Frustrating spins 1/2 on a three-bladed propeller of triangles

All 7 sites have spin s = 1/2. H = Σ J Sᵢ·Sⱼ over 9 bonds:
J = 1 on 1–2, 1–3, 1–4, 1–6, 1–7, 4–5
J = x on 1–5, 2–3, 6–7
As x rises from 0, bound the first point x* at which the ground state's total spin changes.

Bounds are rounded outwards (lower ones down, upper ones up), and the intercepts and slopes of the states' lines are rounded up. Percentages come from the printed bounds.

Write H = A + xB. For x ≤ 0, Lieb–Mattis applies to the sublattices {1,5} and {2,3,4,6,7}, of spins 2×1/2 = 1 and 5×1/2 = 5/2, so S = 3/2. Let E be the lowest energy with S = 3/2, and F that of the other 3 sectors. Certified diagonalization (<0.1 s) gives, at x = 0:
S | multiplets | energy ≥ | slope ⟨B⟩ ≤
1/2 | 14 | −1.855 | −0.329
3/2 | 14 | −2.342 | 0.656
5/2 | 6 | −1.526 | 0.384
7/2 | 1 | 1.499 | 0.751

Split B into solvable pieces:
  S₁·S₅ ≥ −(1/2)×(1/2 + 1) = −0.75
  S₂·S₃ ≥ −(1/2)×(1/2 + 1) = −0.75; likewise S₆·S₇
So B ≥ −0.75 − 2×0.75 = −2.25. By Weyl, F ≥ −1.855 − 2.25x while E's state at x = 0 gives E ≤ −2.341 + 0.656x, so x* ≥ 0.486/2.906 ≥ 0.167.

E and F are concave, so they lie above their chords and below their states' lines ⟨A⟩ + x⟨B⟩. The spin holds while one of E's lines is under F's chords, and has changed once one of F's lines is under E's chords. A coarse scan first finds the spin changed at x = 0.5, so start there.
x = 0.5: E ≥ −2.027 with line −2.326 + 0.599x, and F ≥ −2.032 (S = 1/2) with line −1.838 − 0.385x.
  −2.326 + 0.599x minus F's chord is −0.471 at 0 and 0.0055 at 0.5, so x* ≥ 0.5×0.471/0.4765 ≥ 0.4942.
  −1.838 − 0.385x minus E's chord is 0.504 at 0 and −0.0035 at 0.5, so x* ≤ 0.5×0.504/0.5075 ≤ 0.4966.
x = 0.495: E ≥ −2.0298 with line −2.3264 + 0.5994x, and F ≥ −2.0299 (S = 1/2) with line −1.8393 − 0.3849x.
  −2.3264 + 0.5994x minus F's chord is −0.4714 at 0 and 0.000203 at 0.495, so x* ≥ 0.495×0.4714/0.471603 ≥ 0.4947.
  −1.8393 − 0.3849x minus E's chord is 0.5027 at 0 and −0.0000255 at 0.495, so x* ≤ 0.495×0.5027/0.5027255 ≤ 0.4950.

So 0.4947 ≤ x* ≤ 0.4950. The width is 0.061% of the lower end, and Weyl's bound reached 34% of that end. To first order in x, S = 1/2 would cross at (−1.855 + 2.342)/(0.656 + 0.329) ≈ 0.494. Classical spins start to cant near 0.500. Further diagonalization finds a ground state with S = 1/2 at x = 0.496, 0.5, 1, 1.5, 2, 3, 5 and 10.